Bound states of a network with five attractive vertices and one lead

The wires are AB, AD, BC, BG, CG, CH, DE, DF, DG, EH of length 1. A half-infinite lead starts at H. A continuous ψ has the energy ∫ψ′² + Σαψ(vertex)², with α = −3 at C and E; α = −2 at A, D and H; α = 0 at B and G; α = 2 at F. Count the levels λ = −κ² below the continuum, and bound them.

Bounds on λ and κ are rounded outwards (lower ones down, upper ones up), and for the supersolution κ coth κℓ is rounded down and κ/sinh κℓ up. Percentages and factors come from the printed bounds, and are rounded up.

For given vertex values, named after the vertices, the least energy is approached with ψ linear on the wires and nearly constant on the leads:

3B² + 2D² − E² + 3F² + 3G² − 2AB − 2AD − 2BC − 2BG − 2CG − 2CH − 2DE − 2DF − 2DG − 2EH
= 3(F − D/3)² − (E + D + H)² + (H − C + D)² + 3(B − A/3 − C/3 − G/3)² − (1/3)(A + C + 3D + G)² + (14/3)(D + 3C/7)² − (13/7)(C + 7G/13)² + (46/13)G².

With three negative squares, there are exactly three negative levels.

Cutting every wire at its midpoint lowers all levels, and forcing ψ = 0 at a vertex's neighbours raises the lowest. Either way, each attractive vertex is left at the centre of a star, whose κ solves one equation.

vertex | cut star | pinned star
A | κ[2 tanh(κ/2)] = 2, κ ≤ 1.544 | unbound: Σ1/ℓ = 2 ≥ 2
C | κ[3 tanh(κ/2)] = 3, κ ≤ 1.544 | unbound: Σ1/ℓ = 3 ≥ 3
D | κ[4 tanh(κ/2)] = 2, κ ≤ 1.044 | unbound: Σ1/ℓ = 4 ≥ 2
E | κ[2 tanh(κ/2)] = 3, κ ≤ 1.981 | κ[2 coth(κ)] = 3, κ ≥ 1.28
H | κ[1 + 2 tanh(κ/2)] = 2, κ ≤ 1.028 | unbound: Σ1/ℓ = 2 ≥ 2

So −3.93 ≤ λ₁ ≤ −1.63.

For given vertex values, the least energy plus κ²∫ψ² is a quadratic form. Its matrix Q has the diagonal α + κ×(leads) + Σκ coth κℓ and the off-diagonals −κ/sinh κℓ. At κ = 1.52, (κ coth κℓ, κ/sinh κℓ) is (1.672, 0.699) for ℓ = 1. Rounded down and applied to (7, 3, 7, 10, 50, 2, 3, 14), Q gives

A: 1.344×7 − 0.699×(3 + 10) = 0.321
B: 5.016×3 − 0.699×(7 + 7 + 3) = 3.165
C: 2.016×7 − 0.699×(3 + 3 + 14) = 0.132
D: 4.688×10 − 0.699×(7 + 50 + 2 + 3) = 3.542
E: 0.344×50 − 0.699×(10 + 14) = 0.424
F: 3.672×2 − 0.699×10 = 0.354
G: 5.016×3 − 0.699×(3 + 7 + 10) = 1.068
H: 2.864×14 − 0.699×(7 + 50) = 0.253

Such a positive vector with no negative row (a supersolution) makes Q positive semidefinite, so λ₁ ≥ −2.3104. In general Q has one negative pivot for each level below −κ². Take the pivots from A to H.

At κ = 1.507 they are 1.33, 4.62, 1.88, 4.25, 0.209, 3.48, 4.30, 0.0057, and at 1.506 the negative one is H's −0.023, so −2.2711 ≤ λ₁ ≤ −2.2680.
At κ = 0.979 they are 0.602, 2.68, 0.629, 1.19, −1.02, 3.06, 0.251, 0.057, and at 0.978 the negative ones are E's −1.0 and H's −0.22, so −0.9585 ≤ λ₂ ≤ −0.9564.
At κ = 0.784 they are 0.394, 1.51, 0.051, −32.6, −0.581, 3.22, 6.66, 0.0090, and at 0.783 the negative ones are D's −36, E's −0.58 and H's −0.0044, so −0.6147 ≤ λ₃ ≤ −0.6130.

Against those upper bounds, κ² of the deepest cut stars overstates the binding energies by at most 74%, a factor of 2.5 and a factor of 3.9, and the supersolution, with κ set just above the numerical ground state's, overstates the first by at most 1.9%.

With R the inverse of the zero-energy form's matrix, changing one α by −1/Rᵥᵥ makes that form singular, and a level passes through zero.

vertex | α | Rᵥᵥ | the count becomes
A | −2 | −17/23 | 2 for α ≥ −11/17 ≈ −0.647
B | 0 | 3/23 | 4 for α < −23/3
C | −3 | −21/46 | 2 for α ≥ −17/21 ≈ −0.810
D | −2 | 3/23 | 4 for α < −29/3
E | −3 | −21/46 | 2 for α ≥ −17/21 ≈ −0.810
F | 2 | 8/23 | 4 for α < −7/8 ≈ −0.875
G | 0 | 13/46 | 4 for α < −46/13 ≈ −3.54
H | −2 | 13/46 | 4 for α < −72/13 ≈ −5.54